Temple and Schur bounds for Fe₄ as a three-armed star

All 4 sites are Fe³⁺ (s = 5/2). H = Σ J Sᵢ·Sⱼ over 3 bonds (model values, cm⁻¹):
J = 50 on 1–2
J = 40 on 1–3, 1–4
Bound E(S), the lowest energy of total spin S, and find the ground state's spin.

Bounds are rounded outwards (lower ones down, upper ones up), and the squared elements w and the terms of Schur's sum are rounded up. Errors and differences come from the printed numbers.

With S(…) summing spins, H is H₀ = 40 S₁·S(2,3,4) plus V = 10 S₁·S₂. If S(2,4) and S(2,3,4) have spins a and b, H₀ has Kambe's levels ε = −20 b(b+1) + 20 S(S+1) − 175. Also 10 S₁·S₂ ≥ −10×(5/2)×(5/2 + 1) = −87.5.

By Weyl, a sector's nth level is at least its nth ε − 87.5; ρ is this bound for n = 2. Its first Kambe state has ⟨H⟩ = η ≥ E, where each bond of V adds J × projection factors × the dot product of the groups it joins. V's squared elements w to other states follow from 6j symbols, and only nonzero ones are listed. Temple gives E ≥ η − Σw/(ρ − η) if η < ρ. The Schur complement gives E ≥ L if L < ρ and Σ w/(ε − 87.5 − L) ≤ η − L.

S = 5, 21 multiplets: (a, b) = (5, 15/2) at ε = −850, (4, 13/2) at −550, (5, 13/2) at −550, (3, 11/2) at −290, …
  η = −850 + 10×(1/3)×(−85/4) = −5525/6, between −920.8334 and −920.8333, and ρ = −637.5.
  To (4, 13/2) at −550: w = 10²×50/21 < 238.1
  To (5, 13/2) at −550: w = 10²×50/63 < 79.37
  Temple: E ≥ −920.8334 − 317.47/283.3333 ≥ −921.954.
  Schur: L = −921.95 works, as 238.1/284.45 + 79.37/284.45 ≤ 0.8371 + 0.2791 = 1.1162 ≤ 1.1166.

S = 4, 24 multiplets: (a, b) = (4, 13/2) at ε = −750, (5, 13/2) at −750, (3, 11/2) at −490, (4, 11/2) at −490, …
  η = −750 + 10×(4/13)×(−75/4) = −10500/13, between −807.6924 and −807.6923. The lowest ε is degenerate, so Weyl's E ≥ −837.5 stands.

Diagonalization certifies −921.79145 ≤ E(5) ≤ −921.79144. Errors from that upper end, relative to η − E ≈ −920.8333 + 921.79144 = 0.95814, with Schur and Ritz keeping the lowest Kambe states exactly:
  Weyl: ≥ −937.5 (1639%)
  Temple: ≥ −921.954 (17%)
  1 state: ≥ −921.95 (17%), ≤ −920.8333 (100%)
  3 states: ≥ −921.79208 (0.067%), ≤ −921.7866 (0.51%)
  6 states: ≥ −921.79145 (<0.01%), ≤ −921.79142 (<0.01%)
Second-order perturbation theory, −920.8333 − 238.1/300 − 79.37/300 ≈ −921.892, is too low by 10% of η − E.

For other spins Weyl gives E(3) ≥ −737.5 from (3, 11/2), E(6) ≥ −697.5 from (5, 15/2), E(2) ≥ −637.5 from (2, 9/2), and no less for the rest. So S = 5 is lowest, by between −837.5 + 921.79144 = 84.29144 and −807.6923 + 921.79145 = 114.09915 cm⁻¹.